Closed-form bounds for a C₂₄H₁₈ hydrocarbon with four hexagons in the Hubbard model

The molecule is C₂₄H₁₈, with the SMILES C=Cc1cccc2ccc3ccc(C=Cc4ccccc4)cc3c12. Its 24 carbons, numbered in that order, have one π orbital each, and the 27 bonds are 1–2–…–21, 22–23–24, 3–24, 7–24, 10–23, 13–22 and 16–21. The Hamiltonian is H = −t Σ hᵢⱼ + U Σ nᵢ↑nᵢ↓, where hᵢⱼ = Σσ (c†ᵢσ cⱼσ + h.c.) hops along a bond. Here t = 1 and U = 12, so energies are in units of t.

We bracket E₀, the lowest energy of this finite lattice model with 24 π electrons, from the bond graph and its spectrum. Working figures are rounded, while bounds come from interval arithmetic.

Bounds are rounded outwards (lower ones down, upper ones up), and working figures to the nearest. Gaps and percentages come from the printed bounds, and a percentage after “at least” is rounded down.

The graph is bipartite, with the 12 atoms 1, 3, 5, 7, 9, 11, 13, 15, 17, 19, 21 and 23 on one sublattice and 12 on the other, so by Lieb's theorem the ground state has spin 0. Its adjacency matrix A has no zero eigenvalues, and the eigenvalues are ±x, where y = x² solves y¹² − 27y¹¹ + 314y¹⁰ − … + 100 = 0. So x = 2.48503, 2.17879, 2.04748, 1.73422, 1.53356, 1.31048, 1.25523, 1.06119, 1, 0.75043, 0.59562 and 0.43472. Dropping the repulsion gives E₀ ≥ −2Σx ≥ −32.774.

Langer and Mattis's bound splits H − 72 by spin, into two copies of Tσ + 3Σsᵢ(nᵢσ − ½), where Tσ is one spin's hopping and sᵢ = 2nᵢ,−σ − 1 = ±1 is conserved. With s the diagonal matrix of those signs, each is at least −½tr√(A² + 9 − 3(As + sA)). Changing sign on one sublattice reverses only the last term, so by concavity it can be dropped:
E₀ ≥ 72 − tr√(A² + 9) ≈ 72 − 2(3.8956 + 3.7077 + 3.6321 + 3.4652 + 3.3692 + 3.2737 + 3.2520 + 3.1822 + 3.1623 + 3.0924 + 3.0586 + 3.0313) = −8.2446, and the certified bound is E₀ ≥ −8.245.

Counting closed walks avoids the eigenvalues. From tr A² = 54, Jensen's inequality gives E₀ ≥ 72 − 24√(9/4 + 9) ≥ −8.499. The graph has 27 bonds, 37 two-bond paths, 51 three-bond paths, seven three-armed stars and four 6-cycles, so tr A⁴ = 2×27 + 4×37 = 202 and tr A⁶ = 2×27 + 12×37 + 6×51 + 12×7 + 12×4 = 936. The Gauss rule with these moments of y = x² has nodes at the roots of 483y² − 2889y + 2435, 1.0151 and 4.9662, with weights 16.4991 and 7.5009. It can only overestimate √(y + 9), whose fourth derivative is negative, so E₀ ≥ −8.247, which recovers 99% of the 0.254 that Jensen lost.

For upper bounds, let the two spins fill the negative levels of −A with opposite staggered potentials ±Δ. At Δ = 5.8, with ω = √(x² + Δ²), each eigenvalue ±x contributes −x²/ω to the hopping energy and Δ/ω to the total staggered moment.

x | eigenvalues | ω | x²/ω | Δ/ω
2.48503 | 2 | 6.30994 | 0.97867 | 0.91918
2.17879 | 2 | 6.19573 | 0.76619 | 0.93613
2.04748 | 2 | 6.15079 | 0.68157 | 0.94297
1.73422 | 2 | 6.05372 | 0.49681 | 0.95809
1.53356 | 2 | 5.99932 | 0.39201 | 0.96678
1.31048 | 2 | 5.94621 | 0.28882 | 0.97541
1.25523 | 2 | 5.93427 | 0.26551 | 0.97737
1.06119 | 2 | 5.89628 | 0.19099 | 0.98367
1.00000 | 2 | 5.88558 | 0.16991 | 0.98546
0.75043 | 2 | 5.84835 | 0.09629 | 0.99173
0.59562 | 2 | 5.83050 | 0.06085 | 0.99477
0.43472 | 2 | 5.81627 | 0.03249 | 0.99720

The hopping energy is −8.84022, and the moment per atom is m = 0.969063. Each atom's double occupancy is (1 − mᵢ²)/4, and uneven moments only lower the total, so this spin-density wave's repulsion is at most 72(1 − m²) ≈ 4.38602, and E₀ ≤ −4.454. A self-consistent unrestricted determinant reaches −4.457, with |n↑ − n↓| = 0.99 (1), 0.97 (2, 4, 5, 6, 8, 9, 11, 12, 14, 15, 17, 18, 19, 20, 21, 22) and 0.96 (3, 7, 10, 13, 16, 23, 24) on the atoms in brackets.

A product of singlets puts the six-electron ground state on the hexagons {3, 4, 5, 6, 7, 24}, {10, 11, 12, 13, 22, 23} and {16, 17, 18, 19, 20, 21} (at most −1.3998 each) and the two-electron one on 1–2, 8–9 and 14–15 (6 − √40 = −0.3246 each). The other six bonds average to zero, so E₀ ≤ −5.173.

With the product of singlets, −8.245 ≤ E₀ ≤ −5.173, a gap of 59% of that state's binding energy from separate atoms. A matrix-product state of bond dimension 200 reaches −5.906, so at least 23% of that gap is on the upper side. Redoing the closed-form constructions at other U, with Δ retuned (to 0, the free determinant, for U ≤ 2), gives:

U | E₀ ≥ | ≤ spin-density wave | ≤ product of singlets | gap to the best of these
0.5 | −29.951 | −29.773 | −27.122 | 0.60%
1 | −27.466 | −26.773 | −24.487 | 2.6%
2 | −23.366 | −20.773 | −19.936 | 12%
4 | −17.636 | −12.429 | −13.491 | 31%
8 | −11.399 | −6.599 | −7.560 | 51%
16 | −6.404 | −3.355 | −3.919 | 63%